Lower bounds from spin-reflection positivity for a 12-site piece of the triangular lattice in the attractive Hubbard model

The sites, with one orbital each, lie on a triangular grid:

         1
   2   3   4   5   6
 7   8       9      10
              11  12

The 16 nearest-neighbour bonds are 2–3–4–5–6, 7–8, 11–12, 1–3, 1–4, 2–7, 2–8, 3–8, 4–9, 5–9, 6–10, 9–11 and 10–12. The Hamiltonian is H = −t Σ hᵢⱼ + U Σ nᵢ↑nᵢ↓, where hᵢⱼ = Σσ (c†ᵢσ cⱼσ + h.c.) hops along a bond. Here t = 1 and U = −4, so energies are in units of t.

E(N) is the lowest energy of this finite lattice model with N electrons. We certify E(14) and its even neighbours.

Bounds are rounded outwards (lower ones down, upper ones up), unless marked ≈. Differences and percentages come from the printed numbers.

Every multiplet of 14 electrons has a state with seven of each spin. Its amplitudes form a 792×792 matrix W, indexed by the up and down occupations a and b. H acts as L(W) = TW + WT + D∘W, where T is the one-body operator for seven spinless fermions, ∘ multiplies entries and D(a, b) = −4a·b. So D is minus a Gram matrix.

Replacing a Hermitian W by |W| can't raise that term and changes no other, so some lowest state has W₀ ⪰ 0 (Lieb). If W ≻ 0 and L(W) ⪰ eW, then E(14) tr(W₀W) = tr(W₀L(W)) ≥ e tr(W₀W). This matrix form of Barta's bound needs only 792×792 factorizations for 627,264 amplitudes. The one-electron levels are −3.020, −2.338, −1.581, −1, −0.875, 0.524, 0.763, 1 (twice), 1.573, 1.954 and 2. W = 1 has L(W) = 2T − 28, so the lowest seven give e ≈ 2×(−7.527) − 28 = −43.054. The best determinant found gives −33.93934 and a converged Lanczos vector −35.62098. Errors below are measured from the latter, as shares of the correlation energy between the two, 1.68164.

The matrix exp(−βT) is a number-projected BCS state, and multiplying its entries by exp(−gD), a Gutzwiller factor, keeps it positive. With tr W² = 1 and δ = 10⁻⁷ added to the diagonal, the largest e and the Rayleigh quotient bracket E(14) (a dash is below −100):

β | g = 0 | g = 0.05 | g = 0.1 | g = 0.2 | g = 0.3
0.3 | [−37.4, −34.1] | [−38.1, −33.6] | [−38.7, −32.9] | [−39.8, −31.7] | [−40.7, −30.6]
0.5 | [−60, −34.79] | [−36.56, −34.81] | [−37.2, −34.4] | [−38.5, −33.2] | [−39.6, −31.9]
0.7 | [–, −34.5] | [−49, −35.05] | [−36.39, −35.08] | [−37.6, −34.2] | [−38.9, −32.8]
1.5 | [–, −33.3] | [−83, −34.4] | [−47, −35.13] | [−38.1, −35.17] | [−37.9, −34.0]
3 | [–, −32.7] | [−94, −33.9] | [−59, −34.82] | [−53, −35.20] | [−50, −34.3]
10 | [–, −32.5] | [–, −33.7] | [–, −34.63] | [–, −35.11] | [–, −34.3]

The best lower bound here, at β = 0.7 and g = 0.1, errs by 46%, and the best upper bound, at β = 3 and g = 0.2, by 25%. The latter state's own lower bound is worse than that of W = 1. Lanczos vectors grown from W = 1 needn't be positive, so δ is tuned for their lower bounds.

steps | least eigenvalue of W | δ | E(14) ≥ | error | E(14) ≤ | error
4 | −0.03 | 0.1 | −38.98 | 200% | −34.515 | 66%
8 | −0.006 | 0.03 | −37.13 | 90% | −35.357 | 16%
12 | −0.01 | 0.1 | −38.81 | 190% | −35.528 | 5.5%
16 | −0.002 | 0.01 | −37.67 | 122% | −35.605 | 0.95%
24 | −7×10⁻⁴ | 0.01 | −38.23 | 155% | −35.62066 | 0.019%
32 | −3×10⁻⁵ | 3×10⁻⁴ | −36.77 | 68% | −35.62097 | 0.00059%

After 118 Lanczos steps, W's eigenvalues begin 0.662, 0.357, 0.229, 0.213 and 0.205, and two of the 792 are below 10⁻⁷. With δ = 10⁻¹⁰ it proves −35.62099 ≤ E(14) ≤ −35.62098, in 4.7 s. Other sectors go the same way.

N | size of W | free electrons | E(N) ≥ | E(N) ≤ | E(N) − E(N − 2)
8 | 495 | −15.878 | −24.1696 | −24.1695 | –
10 | 792 | −17.628 | −28.9141 | −28.9139 | [−4.7446, −4.7443]
12 | 924 | −16.580 | −32.3171 | −32.3170 | [−3.4032, −3.4029]
14 | 792 | −15.054 | −35.6210 | −35.6209 | [−3.3040, −3.3038]
16 | 495 | −13.054 | −38.4589 | −38.4588 | [−2.8380, −2.8378]
18 | 220 | −11.054 | −41.2432 | −41.2431 | [−2.7844, −2.7842]

So at N = 14 the next pair costs 0.4658 to 0.4662 more than the last, against 0.474 for free electrons.